Ten quantum particles joined as a tree with four leaves: bounds from springs

Ten distinguishable particles of mass 1 move in the two-dimensional continuum at zero total momentum. They are bonded along 1–2, 1–3, 2–6, 3–4, 4–5, 6–7, 6–10, 7–8, 7–9, and H = Σpᵢ²/2mᵢ + Σ_bonds v(r), with ħ = 1. Bound the ground-state energy E for v = −1/r and v = r.

Bounds are rounded outwards (lower ones down, upper ones up), and the constants in their formulas in the safe direction. Percentages come from the printed numbers.

If the kinetic energy is at least Σap², with each p conjugate to its bond, then E is at least the sum of the lowest levels e(a) of ap² + v. The naive split divides each particle's 1/2m equally among its bonds. Any springs kr²/2 on the bonds give a split that wastes nothing: if their ground state has ⟨r²⟩ = D on a bond, then a = kD²/2 and p = Σₗ⟨rₗ·r⟩pₗ/⟨r²⟩ (optimized Hall–Post). In the tables D, a and e are rounded down in turn, and sums count each bond of a row. For k = 1 the normal modes' z = ω² solve (z − 1)(z⁸ − 17z⁷ + 117z⁶ − 419z⁵ + 835z⁴ − 919z³ + 523z² − 133z + 10) = 0, and are 0.124, 0.479, 0.772, 1, 1.59, 2.54, 3.17, 3.69, 4.64, so Σω = ΣD ≈ 11.63.
bonds | naive a | D | a
1–2 | 1/4 + 1/4 = 1/2 | 1.27423 | 0.81183
1–3 | 1/4 + 1/4 = 1/2 | 1.28141 | 0.82100
2–6 | 1/4 + 1/6 = 5/12 | 1.23826 | 0.76664
3–4 | 1/4 + 1/4 = 1/2 | 1.29331 | 0.83632
4–5 | 1/4 + 1/2 = 3/4 | 1.35810 | 0.92221
6–7 | 1/6 + 1/6 = 1/3 | 1.20905 | 0.73090
6–10 | 1/6 + 1/2 = 2/3 | 1.32361 | 0.87597
7–8, 7–9 | 1/6 + 1/2 = 2/3 | 1.32646 | 0.87974

For v = −1/r, scaling gives e(a) = −1/a. The best springs obey k ∝ 1/D^(3/2), solved by iteration (0.09 s) and rounded.
bond | naive e | e at k = 1 | tuned k | D | a | e
1–2 | −2.0000 | −1.2318 | 0.84 | 1.3877 | 0.8087 | −1.2366
1–3 | −2.0000 | −1.2181 | 0.8 | 1.4330 | 0.8213 | −1.2176
2–6 | −2.4000 | −1.3044 | 0.94 | 1.2874 | 0.7789 | −1.2839
3–4 | −2.0000 | −1.1958 | 0.75 | 1.4977 | 0.8411 | −1.1890
4–5 | −1.3334 | −1.0844 | 0.59 | 1.7570 | 0.9106 | −1.0982
6–7 | −3.0000 | −1.3682 | 1 | 1.2361 | 0.7639 | −1.3091
6–10 | −1.5000 | −1.1416 | 0.71 | 1.5545 | 0.8578 | −1.1658
7–8 (×2) | −1.5000 | −1.1367 | 0.68 | 1.5961 | 0.8661 | −1.1547
Summing over bonds gives E ≥ −17.2334 (naive), −10.8177 (k = 1) and −10.8096 (tuned k). Parabolas α + 0.281 kr²/2 that touch v lie above it, so envelope theory gives Σα + Σω ≤ −8.1050 + 10.1932 × √0.281, and E ≤ −2.7016. A Gaussian with variances sD has ⟨H⟩ ≤ 2.5483/s − 9.3015/√s, so E ≤ −8.4878 at s = 0.3. Write it as exp(−ρ²/4s). Any function of this hyperradius ρ sees at most −0.56629∇² − 37.791/ρ in 18 dimensions, the operator that reproduces those terms, so E ≤ −8.7264. On a tree, a product of two-body ground states has no cross terms, so E ≤ 9 e(1) ≤ −9.0000.
Thus −10.8096 ≤ E ≤ −9.0000. Relative to the best upper bound, the three splits fall short by 91%, 20% and 20%, and the envelope misses by 70%. Tuning the springs closes under 1% of the gap left at k = 1.

For v = r, scaling gives e(a) ≥ 1.73721 a^(1/3). The best springs obey k ∝ 1/√D, solved by iteration (0.1 s) and rounded.
bond | naive e | e at k = 1 | tuned k | D | a | e
1–2 | 1.378 | 1.62059 | 0.97 | 1.29337 | 0.81131 | 1.62024
1–3 | 1.378 | 1.62667 | 0.96 | 1.30735 | 0.82039 | 1.62626
2–6 | 1.297 | 1.58994 | 0.99 | 1.24640 | 0.76898 | 1.59156
3–4 | 1.378 | 1.63672 | 0.96 | 1.32083 | 0.83740 | 1.63743
4–5 | 1.578 | 1.69094 | 0.93 | 1.40720 | 0.92079 | 1.69007
6–7 | 1.204 | 1.56484 | 1 | 1.21369 | 0.73652 | 1.56884
6–10 | 1.517 | 1.66219 | 0.94 | 1.36266 | 0.87271 | 1.66013
7–8 (×2) | 1.517 | 1.66457 | 0.94 | 1.36656 | 0.87771 | 1.66329
Summing over bonds gives E ≥ 12.764 (naive), 14.72103 (k = 1) and 14.72111 (tuned k). Parabolas α + 0.88 kr²/2 that touch v lie above it, so envelope theory gives Σα + Σω ≤ 5.336 + 11.385 × √0.88, and E ≤ 16.017. A Gaussian with variances sD has ⟨H⟩ ≤ 2.8461/s + 12.959 √s, so E ≤ 14.777 at s = 0.578. Functions of its hyperradius see at most −0.63247∇² + 3.0972 ρ in 18 dimensions, so E ≤ 14.768. On a tree, a product of two-body ground states has no cross terms, so E ≤ 9 e(1) ≤ 15.635, as e(1) ≤ 1.73722.
Thus 14.72111 ≤ E ≤ 14.768. Relative to the best upper bound, the three splits fall short by 14%, 0.32% and 0.32%, and the envelope misses by 8.5%. Tuning the springs closes under 1% of the gap left at k = 1.